Ising model on the Shastry–Sutherland lattice, with J₁, J₂, J₃, J₆ and J₇

The infinite Shastry–Sutherland lattice has sites (1,−2), (−2,−1), (2,1), (−1,2), repeated with periods (6,0) and (0,6), with metric R² = x² + y². Each site has a spin σ = ±1, and H = Σ J σᵢσⱼ, counting each pair once, with couplings labelled by symmetry class.

class | R² | example | pairs per site
1 | 8 | (4,−1) to (2,1) | 1/2
2 | 10 | (2,1) to (−1,2) | 2
3 | 20 | (−2,−1) to (2,1) | 1
6 | 36 | (−4,1) to (2,1) | 2
7 | 58 | (−5,−2) to (2,1) | 2

Bound the ground-state energy per site, E₀, for (J₁, J₂, J₃, J₆, J₇) = (3, −1, 2, 2, −1), (4, −2, 2, 1, 1), (3, 1, 2, 1, −1) and (3, −2, 1, 1, 1).

With spatial averages C = ⟨σᵢσⱼ⟩, the energy per site is E = (1/2)J₁C₁ + 2J₂C₂ + J₃C₃ + 2J₆C₆ + 2J₇C₇. An inequality that holds in every state of a small cluster can be averaged over all the cluster's symmetry images. That makes it a linear constraint on these moments in any configuration, periodic or not. Below, a, b, c, … are the values on a cluster's sites, in order, and brackets give the classes of their pairs. Each step adds a constraint that the last optimum violates, and minimizes E again. The steps were picked from a wider search, with the final certificate known.

For (3, −1, 2, 2, −1), E = (3/2)C₁ − 2C₂ + 2C₃ + 4C₆ − 2C₇. Term by term, E ≥ −23/2 at the moments (C₁, C₂, C₃, C₆, C₇) = (−1, 1, −1, −1, 1).
On the triangle a (1,−2), b (−1,2), c (1,4) [bc in class 1; ab in 3; ac in 6], ⟨(a+b+c)²⟩ = 3 + 2C₁ + 2C₃ + 2C₆ ≥ 1, as the sum is odd, so L₁ = 1 + C₁ + C₃ + C₆ ≥ 0. It was −2 at the last optimum; now linear programming gives E ≥ −17/2 at (1, 1, −1, −1, 1).
On the triangle a (1,−2), b (2,1), c (1,4) [ab, bc in 2; ac in 6], (a−b+c)² ≥ 1 gives L₂ = 1 − 2C₂ + C₆ ≥ 0. It was −2; now E ≥ −13/2 at (1, 0, −1, −1, 1).
On (1,−2), (8,1), (1,4) [ac in 6; ab, bc in 7], (a−b+c)² ≥ 1 gives L₃ = 1 + C₆ − 2C₇ ≥ 0. It was −2; now E ≥ −9/2 at (1, 0, −1, −1, 0).
The certificate is E + 9/2 = (3/2)L₁ + L₂ + L₃ + (1/2)(1 + C₃) + (1/2)(1 + C₆), in which no term is negative. From above, a search of periodic cells suggests σ = −1 only where x − y ≡ 1 mod 4 (8-site cell). Per cell 0 of 4, 8 of 16, 8 of 8, 16 of 16 and 8 of 16 pairs are antiparallel, which matches the optimum, so E₀ = −9/2.
Relative to the ordering energy (a uniformly random configuration’s energy minus this one’s), 9/2, the gap went 156%, 89%, 44%, 0, and dropping one constraint reopens it to 67% (L₁), 44% (L₂) or 44% (L₃). For general couplings the multipliers are J₁/2 on L₁, −J₂ on L₂, −J₇ on L₃, (2J₃ − J₁)/2 on (1 + C₃) and (2J₂ + 4J₆ + 2J₇ − J₁)/2 on (1 + C₆). Varying J₂ alone, the proof holds for −3/2 ≤ J₂ ≤ 0.

For (4, −2, 2, 1, 1), E = 2C₁ − 4C₂ + 2C₃ + 2C₆ + 2C₇. With L₁ to L₃, E ≥ −8 at (−1, 1, −1, 1, −1).
On (2,1), (−1,2), (1,4) [bc in 1; ab, ac in 2], (b+c−a)² ≥ 1 gives L₄ = 1 + C₁ − 2C₂ ≥ 0. It was −2; now E ≥ −6 at (0, 1/2, −1, 0, −1).
On the sites of L₃, (a+b+c)² ≥ 1 gives L₅ = 1 + C₆ + 2C₇ ≥ 0. It was −1; now E ≥ −5 at (0, 1/2, −1, 0, −1/2).
On (1,−2), (2,1), (−1,2) [ab, bc in 2; ac in 3], (a−b+c)² ≥ 1 gives L₆ = 1 − 2C₂ + C₃ ≥ 0. It was −1; now E ≥ −4 at (−1, 0, −1, 1, −1).
On (−2,−1), (5,2), (1,4) [bc in 3; ac in a further class 5, with R² = 34; ab in 7], (a+b+c)² ≥ 1 gives 1 + C₃ + C₇ + C₅ ≥ 0. On a (1,−2), b (−2,−1), c (2,1), d (−1,2), e (1,4) [de in 1; ab, ac, bd, cd, ce in 2; ad, bc in 3; be in 5; ae in 6], ⟨(a−b−c+d+e)²⟩ = 5 + 2C₁ − 10C₂ + 4C₃ + 2C₆ − 2C₅ ≥ 1, so 2 + C₁ − 5C₂ + 2C₃ + C₆ − C₅ ≥ 0. Adding these two cancels C₅ and leaves L₇ = 3 + C₁ − 5C₂ + 3C₃ + C₆ + C₇ ≥ 0. It was −1; now E ≥ −26/7 at (−3/7, 2/7, −1/7, −3/7, −2/7).
On (4,−1), (−1,2), (1,4) [bc in 1; ab, ac in 5], (a+b+c)² ≥ 1 gives 1 + C₁ + 2C₅ ≥ 0. On a (1,−2), b (−2,−1), c (2,1), d (−1,2), e (1,4) [de in 1; ab, ac, bd, cd, ce in 2; ad, bc in 3; be in 5; ae in 6], ⟨(a−b−c+d+e)²⟩ = 5 + 2C₁ − 10C₂ + 4C₃ + 2C₆ − 2C₅ ≥ 1, so 2 + C₁ − 5C₂ + 2C₃ + C₆ − C₅ ≥ 0. Adding these two with weights 1 and 2 cancels C₅ and leaves L₈ = 5 + 3C₁ − 10C₂ + 4C₃ + 2C₆ ≥ 0. It was −4/7; now E ≥ −11/3 at (−2/3, 1/6, −1/3, 0, −1/2).
The certificate is E + 11/3 = (2/3)L₁ + (3/4)L₄ + (5/6)L₅ + (1/3)L₇ + (1/12)L₈. Take σ = −1 only at (2,−5), (1,−2), (7,−2), (−2,−1), (10,−1), (2,1), (8,1), (−7,2), (−1,2), (7,4), (−2,5), (−1,8), with periods (6,12), (12,−12) (24-site cell). Per cell 10 of 12, 20 of 48, 16 of 24, 24 of 48 and 36 of 48 pairs are antiparallel, which matches the optimum, so E₀ = −11/3.
Relative to the ordering energy, 11/3, the gap went 118%, 64%, 36%, 9.1%, 1.3%, 0, and dropping one constraint reopens it to 20% (L₁), 5.5% (L₄), 34% (L₅), 9.1% (L₇) or 1.3% (L₈). As C₇ = −1/2 + (5/8)L₄ + (1/4)L₅ + (1/2)L₇ − (3/8)L₈, any configuration within ε of E₀ has −1/2 − (9/2)ε ≤ C₇ ≤ −1/2 + (3/2)ε.

For (3, 1, 2, 1, −1), E = (3/2)C₁ + 2C₂ + 2C₃ + 2C₆ − 2C₇. With L₁ to L₈, E ≥ −11/2 at (−1, −1, −1, 1, 1).
On the sites of L₆, (a+b+c)² ≥ 1 gives L₉ = 1 + 2C₂ + C₃ ≥ 0. It was −2; now E ≥ −7/2 at (−1, −1, 1, −1, 0).
On the sites of L₄, (a+b+c)² ≥ 1 gives L₁₀ = 1 + C₁ + 2C₂ ≥ 0. It was −2, but (−1, 0, −1, 1, 1) still reaches −7/2.
On (1,−2), (2,1), (8,1) [ab in 2; bc in 6; ac in 7], (a+b−c)² ≥ 1 gives L₁₁ = 1 + C₂ − C₆ − C₇ ≥ 0. It was −1; now E ≥ −33/10 at (−3/5, −1/5, −3/5, 1/5, 3/5).
On (−2,−1), (5,2), (1,4) [bc in 3; ac in 5; ab in 7], (b+c−a)² ≥ 1 gives 1 + C₃ − C₇ − C₅ ≥ 0. On a (1,−2), b (−2,−1), c (2,1), d (−1,2), e (1,4) [de in 1; ab, ac, bd, cd, ce in 2; ad, bc in 3; be in 5; ae in 6], ⟨(a+b+c+d+e)²⟩ = 5 + 2C₁ + 10C₂ + 4C₃ + 2C₆ + 2C₅ ≥ 1, so 2 + C₁ + 5C₂ + 2C₃ + C₆ + C₅ ≥ 0. Adding these two cancels C₅ and leaves L₁₂ = 3 + C₁ + 5C₂ + 3C₃ + C₆ − C₇ ≥ 0. It was −4/5; now E ≥ −67/22 at (−9/11, −1/11, −5/11, 3/11, 7/11).
On (−2,−1), (5,2), (1,4) [bc in 3; ac in 5; ab in 7], (b+c−a)² ≥ 1 gives 1 + C₃ − C₇ − C₅ ≥ 0. On a (1,−2), b (4,−1), c (2,1), d (−1,2), e (1,4) [bc, de in 1; ab, ac, cd, ce in 2; ad in 3; bd, be in 5; ae in 6], ⟨(a+b+c+d+e)²⟩ = 5 + 4C₁ + 8C₂ + 2C₃ + 2C₆ + 4C₅ ≥ 1, so 2 + 2C₁ + 4C₂ + C₃ + C₆ + 2C₅ ≥ 0. Adding these two with weights 2 and 1 cancels C₅ and leaves L₁₃ = 4 + 2C₁ + 4C₂ + 3C₃ + C₆ − 2C₇ ≥ 0. It was −4/11; now E ≥ −3 at (−2/3, −1/6, −1/3, 0, 1/2).
The certificate is E + 3 = (7/8)L₁ + (3/4)L₃ + (1/8)L₁₀ + (1/4)L₁₂ + (1/8)L₁₃. Take σ = −1 only at (4,−7), (−1,−4), (7,−2), (4,−1), (10,−1), (−4,1), (2,1), (−1,2), (−5,4), (7,4), (2,7), (−1,8), with periods (6,12), (12,−12) (24-site cell). Per cell 10 of 12, 28 of 48, 16 of 24, 24 of 48 and 12 of 48 pairs are antiparallel, which matches the optimum, so E₀ = −3.
Relative to the ordering energy, 3, the gap went 83%, 17%, 17%, 10%, 1.5%, 0, and dropping one constraint reopens it to 32% (L₁), 50% (L₃), 3.3% (L₁₀), 5.6% (L₁₂) or 1.5% (L₁₃). For general couplings the multipliers are (J₁ − 2J₂ + 12J₆ + 6J₇)/8 on L₁, (2J₂ + 12J₆ − J₁ − 4J₃ − 6J₇)/12 on L₃, (5J₁ + 14J₂ − 16J₃ + 12J₆ + 6J₇)/24 on L₁₀, (2J₂ + 4J₆ + 2J₇ − J₁)/4 on L₁₂ and (5J₁ − 10J₂ + 8J₃ − 36J₆ − 18J₇)/24 on L₁₃. Varying J₇ alone, the proof holds for −3/2 ≤ J₇ ≤ −5/6. Below −3/2 the structure is beaten by σ = −1 only where y ≡ 1, 4, 5, 8, 11, 16 mod 18 (12-site cell), with moments (−1, 0, −1/3, 1/3, 2/3).

For (3, −2, 1, 1, 1), E = (3/2)C₁ − 4C₂ + C₃ + 2C₆ + 2C₇. With L₁ to L₁₃, E ≥ −13/4 at (−1/2, 1/4, 0, −1/2, −1/4).
The certificate is E + 13/4 = (1/4)L₁ + (3/8)L₂ + (11/16)L₄ + L₅ + (3/16)L₈. Take σ = −1 only where 2x + 3y ≡ 1, 2, 4, 5, 8, 11, 19, 22 mod 24 (16-site cell). Per cell 6 of 8, 12 of 32, 8 of 16, 24 of 32 and 20 of 32 pairs are antiparallel, which matches the optimum, so E₀ = −13/4.
Relative to the ordering energy, 13/4, dropping one constraint reopens the gap to 7.7% (L₁), 7.7% (L₂), 18% (L₄), 46% (L₅) or 3.3% (L₈). The simpler choice of σ = −1 only where y ≡ 1, 2, 4, 5 mod 12 (8-site cell) has moments (0, 1/2, 0, 0, −1/2), so the certificate's nonzero term is L₁ = 1, and it lies (1/4)·1 = 1/4 above the lower bound.

The searches whose results were kept took 0.8 s.